Young-diagram inequalities for an SU(4) strip with three sites and two triangles per cell

For each n ∈ ℤ, the sites aₙ, bₙ and cₙ have four states (colours), P swaps two sites, and

H = Σₙ [2 [P(aₙ, bₙ) + P(bₙ, cₙ)] + P(aₙ, cₙ) + P(aₙ, aₙ₊₁) + P(cₙ, aₙ₊₁)].

Bound the ground-state energy per cell, e, in exact rationals.

Bounds and percentage ranges are rounded outwards (lower ends down, upper ends up), but values after ≈ are rounded to the nearest. The gap and percentages come from the printed bounds.

Averaged over n, let x = ⟨P(aₙ, bₙ)⟩, y = ⟨P(aₙ, cₙ)⟩, z = ⟨P(aₙ, aₙ₊₁)⟩, u = ⟨P(bₙ, cₙ)⟩ and v = ⟨P(cₙ, aₙ₊₁)⟩, so that e = 2x + y + z + 2u + v. A block here is two groups of sites, with one coupling inside each and one between them. The sum P(A) of all swaps in a group equals Σ(column − row) over the boxes of its Young diagram, which has at most four rows and is written by row lengths. The swaps across are P(A; B) = P(A ∪ B) − P(A) − P(B), and α⊗β → γ gives the diagrams of A, B and A ∪ B. A block's lowest level is a linear inequality on the means, and a linear program combines these.

Single bonds give x ≥ −1, y ≥ −1, z ≥ −1, u ≥ −1 and v ≥ −1, so e ≥ −2 − 1 − 1 − 2 − 1 = −7. Such blocks of three or four gain nothing in x, y, z, u and v alone.

Blocks of five sites:
- P(c₁, b₂, c₂, a₃; a₂) is least for [211]⊗[1] → [2111], at −5 + 2 = −3, so x + y + z + v ≥ −3 (the last optimum had −4).
Then e = x + (x + y + z + v) + 2u ≥ −1 − 3 − 2 = −6. An optimal point is x = −1, y = −1, z = −1/2, u = −1, v = −1/2.

Blocks of up to six sites:
- P(a₁, c₁, b₂, c₂, a₃; a₂) is least for [221]⊗[1] → [2211], at −5 + 2 = −3, tied with [311]⊗[1] → [3111], so x + y + 2z + v ≥ −3 (was −7/2).
- 2P(a₁, a₂; c₁) − P(a₁, a₂) is least for [11]⊗[1] → [111], at 2(−3 + 1) − (−1) = −3, tied with [2]⊗[1] → [21], so 2y − z + 2v ≥ −3.
Then e = (7/5)x + (3/5)(x + y + 2z + v) + (1/5)(2y − z + 2v) + 2u ≥ −7/5 − 9/5 − 3/5 − 2 = −29/5 = −5.8. An optimal point is x = −1, y = −1, z = −1/5, u = −1, v = −3/5.

Bring in the uncoupled p = ⟨P(bₙ, aₙ₊₁)⟩, which must cancel in the end:
- 3P(a₁, b₁, a₂; c₁) − P(a₁, b₁, a₂) is least for [111]⊗[1] → [1111], at 3(−6 + 3) − (−3) = −6, tied with [21]⊗[1] → [211] and [3]⊗[1] → [31], so −x + 3y − z + 3u + 3v − p ≥ −6.
- P(a₁, b₁, c₁, b₂, c₂; a₂) is least for [221]⊗[1] → [2211], at −5 + 2 = −3, tied with [311]⊗[1] → [3111], so x + y + z + v + p ≥ −3.
Then e = (3/2)x + (1/8)(−x + 3y − z + 3u + 3v − p) + (1/2)(x + y + 2z + v) + (1/8)(x + y + z + v + p) + (13/8)u ≥ −3/2 − 3/4 − 3/2 − 3/8 − 13/8 = −23/4 = −5.75. An optimal point is x = −1, y = −1, z = −1/4, u = −1, v = −1/2, p = −1/4.

Bring in the uncoupled q = ⟨P(cₙ, bₙ₊₁)⟩ and r = ⟨P(cₙ, cₙ₊₁)⟩, which must cancel in the end:
- P(a₁, b₁, b₂, c₂; c₁, a₂) is least for [211]⊗[2] → [2211], at −5 + 2 − 1 = −4, tied with [22]⊗[11] → [2211], [22]⊗[2] → [222] and [31]⊗[11] → [3111], so x + 2y + z + u + p + q + r ≥ −4.
- 3P(c₁, b₂, c₂; a₂) − P(c₁, b₂, c₂) is least for [111]⊗[1] → [1111], at 3(−6 + 3) − (−3) = −6, tied with [21]⊗[1] → [211] and [3]⊗[1] → [31], so 3x + 3y − u + 3v − q − r ≥ −6.
- 2P(b₁, a₂; c₁) − P(b₁, a₂) is least for [11]⊗[1] → [111], at 2(−3 + 1) − (−1) = −3, tied with [2]⊗[1] → [21], so 2u + 2v − p ≥ −3.
Then e = (10/9)x + (1/9)(x + 2y + z + u + p + q + r) + (4/9)(x + y + 2z + v) + (1/9)(3x + 3y − u + 3v − q − r) + (16/9)u + (1/9)(2u + 2v − p) ≥ −10/9 − 4/9 − 4/3 − 2/3 − 16/9 − 1/3 = −17/3 ≈ −5.6667. An optimal point is x = −1, y = −1, z = −1/3, u = −1, v = −1/3, p = 1/3, q = 1/3, r = −1/3.

All two-group blocks of up to six among seven consecutive sites (ordered a₁, b₁, c₁, a₂, …), with 18 unknowns, give e ≥ −679/121 ≈ −5.6116 from 9 inequalities, a separate certificate that is not printed. The uncoupled p, q and r were picked with hindsight, by trying subsets of the means in this program's certificate.

From above, take products of antisymmetrized blocks. A swap is −1 inside one, and between blocks its mean is the chance of equal colours. Periods of 1, 2, 3 and 4 cells were searched.
- Single sites, repeated every two cells: give colour 1 to a₁, b₂, colour 2 to b₁, a₂ and colour 3 to c₁, c₂. Then x = 0, y = 0, z = 0, u = 0 and v = 0, so e ≤ 0.
- Pairs, repeated every two cells: antisymmetrize a₁b₁ in colours {1, 2}, c₁a₂ in colours {3, 4} and b₂c₂ in colours {1, 2}. Then x = (−1 + 0)/2 = −1/2, y = 0, z = 0, u = (0 − 1)/2 = −1/2 and v = (−1 + 1/2)/2 = −1/4, so e ≤ −9/4 = −2.25.
- Up to four sites, repeated every two cells: antisymmetrize a₁b₁c₁ in colours {1, 2, 3} and a₂b₂c₂ in colours {1, 2, 4}. Then x = −1, y = −1, z = 2/9, u = −1 and v = 2/9, so e ≤ −41/9 ≈ −4.5556.

Numerically, weighted clusters of 8 sites certify e ≥ −5.152 (0.9 s for the best cluster tried), and a matrix-product state of bond dimension 32 certifies e ≤ −5.035 (8 s). The gap between the rational bounds −679/121 (from all two-group blocks) and −41/9 is 1.06, about 16% of the best upper bound's depth below the infinite-temperature energy of 1.75. By the numerical bounds, the rational lower bound's own error is 43 to 55% of that gap.

The matrix-product state has x = −0.91605, y = −0.88252, z = −0.10807, u = −0.97717, v = −0.25883, p = −0.01522, q = 0.11958 and r = 0.20550 (uncertified). Its excess over −17/3 is the sum of each inequality's slack times its multiplier:

inequality | slack | multiplier | product
x ≥ −1 | 0.08395 | 10/9 | 0.0933
x + 2y + z + u + p + q + r ≥ −4 | 0.54353 | 1/9 | 0.0604
x + y + 2z + v ≥ −3 | 0.72646 | 4/9 | 0.3229
3x + 3y − u + 3v − q − r ≥ −6 | 0.47989 | 1/9 | 0.0533
u ≥ −1 | 0.02283 | 16/9 | 0.0406
2u + 2v − p ≥ −3 | 0.54322 | 1/9 | 0.0604

These products, from the rounded means, add up to 0.6309.

With coupling J on the y, z and v bonds, e = 2x + Jy + Jz + 2u + Jv. Keep to coupled pairs. Other blocks then matter too:
- 2P(a₁, b₁; c₁) − P(a₁, b₁) is least for [11]⊗[1] → [111], at 2(−3 + 1) − (−1) = −3, tied with [2]⊗[1] → [21], so −x + 2y + 2u ≥ −3.
- P(a₁, c₁, c₂, a₃; a₂) is least for [211]⊗[1] → [2111], at −5 + 2 = −3, so y + 2z + v ≥ −3.

J | optimal x, y, z, u, v | e ≥
0 to 10/3 | −1, −1, −1/5, −1, −3/5 | −4 − (9/5)J
10/3 to 17/3 | −3/7, −5/7, −3/7, −1, −1 | −20/7 − (15/7)J
17/3 to 8 | 0, −4/5, −3/5, −7/10, −1 | −7/5 − (12/5)J